Slowest relaxation of a stirred mixture of 3 species

N particles react by
2A ⇌ 2B, k = 2 forward, 8 back
2A ⇌ 2C, k = 2 forward, 8 back
A + B ⇌ 2B, k = 1 forward, 2 back
A + B ⇌ B + C, k = 1 forward, 2 back
2B ⇌ B + C, k = 1 forward, 1 back
B + C ⇌ 2C, k = 2 forward, 2 back
at rates k·nn′/N, or k·n(n − 1)/N for like reactants. Bound the master equation's least nonzero decay rate Δ, over all compositions, as N → ∞.

All bounds are rounded outwards (lower ones down, upper ones up). The percentage width comes from the printed bounds.

Write dp/dt = −Hp/N. Detailed balance holds at A:B:C = 2:1:1, so H is similar to a sum of positive terms hᵢⱼ, one for each pair of particles. Two particles: H = [[8,0,−16,0,−16], [0,2,−4,−2,0], [−4,−1,22,−1,0], [0,−1,−2,5,−4], [−4,0,0,−2,20]] on AA,AB,BB,BC,CC; and H = 0 on any other pair. So a pair term has norm at most 27.984.

Upper bounds. The fractions obey a′ = −8a² − 2ab + 18b² + 2bc + 16c², b′ = 4a² + ab − 19b² − bc + 2c², c′ = 4a² + ab + b² − bc − 18c². Near an equilibrium, linear observables are eigenfunctions up to an error of order 1/√N, so each nonzero eigenvalue x of the linearized dynamics is at least Δ. Its matrix is minus the Jacobian. For example, by composition A:B:C,
2:1:1 has [[34,−34,−34], [−17,37,−3], [−17,−3,37]]/4, x(x − 10)(x − 17) = 0, so Δ ≤ 10.

Lower bounds. H² sums products of pair terms that coincide (≥ 0), share one particle (T) or are disjoint (R ≥ 0). If T + tR ≥ κH for n particles and some fixed t, averaging over the n-subsets of N particles gives T + tR(n − 3)/(N − 3) ≥ κH(N − 2)/(n − 2). For large N the left side is at most H², so Δ ≥ κ/(n − 2). For n = 3, κ is the least generalized eigenvalue away from the zero mode. On the class of connected states on which H acts:
AAA,AAB,AAC,ABB,ABC,ACC,BBB,BBC,BCC,CCC: H = [[24,0,0,−16,0,−16,0,0,0,0], [0,12,0,−4,−2,0,−48,0,−16,0], [0,0,8,0,0,0,0,−16,0,−48], [−12,−2,0,26,−1,0,−12,−4,0,0], [0,−2,0,−2,7,−4,0,−4,−4,0], [−12,0,0,0,−2,20,0,0,0,0], [0,−4,0,−2,0,0,66,−2,0,0], [0,0,−4,−2,−1,0,−6,32,−6,0], [0,−4,0,0,−1,0,0,−6,30,−12], [0,0,−4,0,0,0,0,0,−4,60]], T = [[384,0,0,−320,0,−256,192,64,0,0], [0,200,0,8,−8,0,−2256,120,−216,192], [0,0,128,32,0,0,96,−160,192,−1920], [−240,4,16,336,0,128,−708,−184,52,0], [0,−8,0,0,24,−8,144,−32,−72,24], [−192,0,0,128,−4,128,0,8,8,0], [24,−188,8,−118,12,0,2922,−138,8,0], [24,30,−40,−92,−8,4,−414,520,−218,60], [0,−54,48,26,−18,4,24,−218,506,−780], [0,16,−160,0,2,0,0,20,−260,2424]], κ = −5.613
That proves nothing.

Lower bounds on Δ as n grows. Knabe's version uses only the n-particle gap ε and the pair term's norm, and the other columns are κ/(n − 2):
n | largest matrix | gap ε of H ≥ | Knabe (ε − 27.984)/(n − 2) | t = 0 | t = 1 | t = 100 | seconds
3 | 10 | 2.686 | none | fails (≈ −5.6) | fails (≈ −5.6) | fails (≈ −5.6) | 0.02
4 | 15 | 7.002 | none | fails (≈ −2.0) | fails (≈ −0.39) | 3.74 | 0.02
5 | 21 | 12.75 | none | fails (≈ −0.64) | 1.70 | 9.82 | 0.02
7 | 36 | 28.67 | 0.1372 | 0.779 | 4.31 | 9.939 | 0.03
10 | 66 | 63.39 | 4.42 | 1.62 | 7.14 | 9.967 | 0.04
15 | 136 | 132.9 | 8.07 | 2.19 | 8.68 | 9.981 | 0.1
25 | 351 | 233.5 | 8.93 | 2.54 | 9.28 | 9.9901 | 0.6

So 9.9901 ≤ Δ ≤ 10, a width of 0.099% of the upper bound. A worst state (uncertified) at n = 25, t = 100 has mean composition 48:26:26%, against 50:25:25% for the best equilibrium above.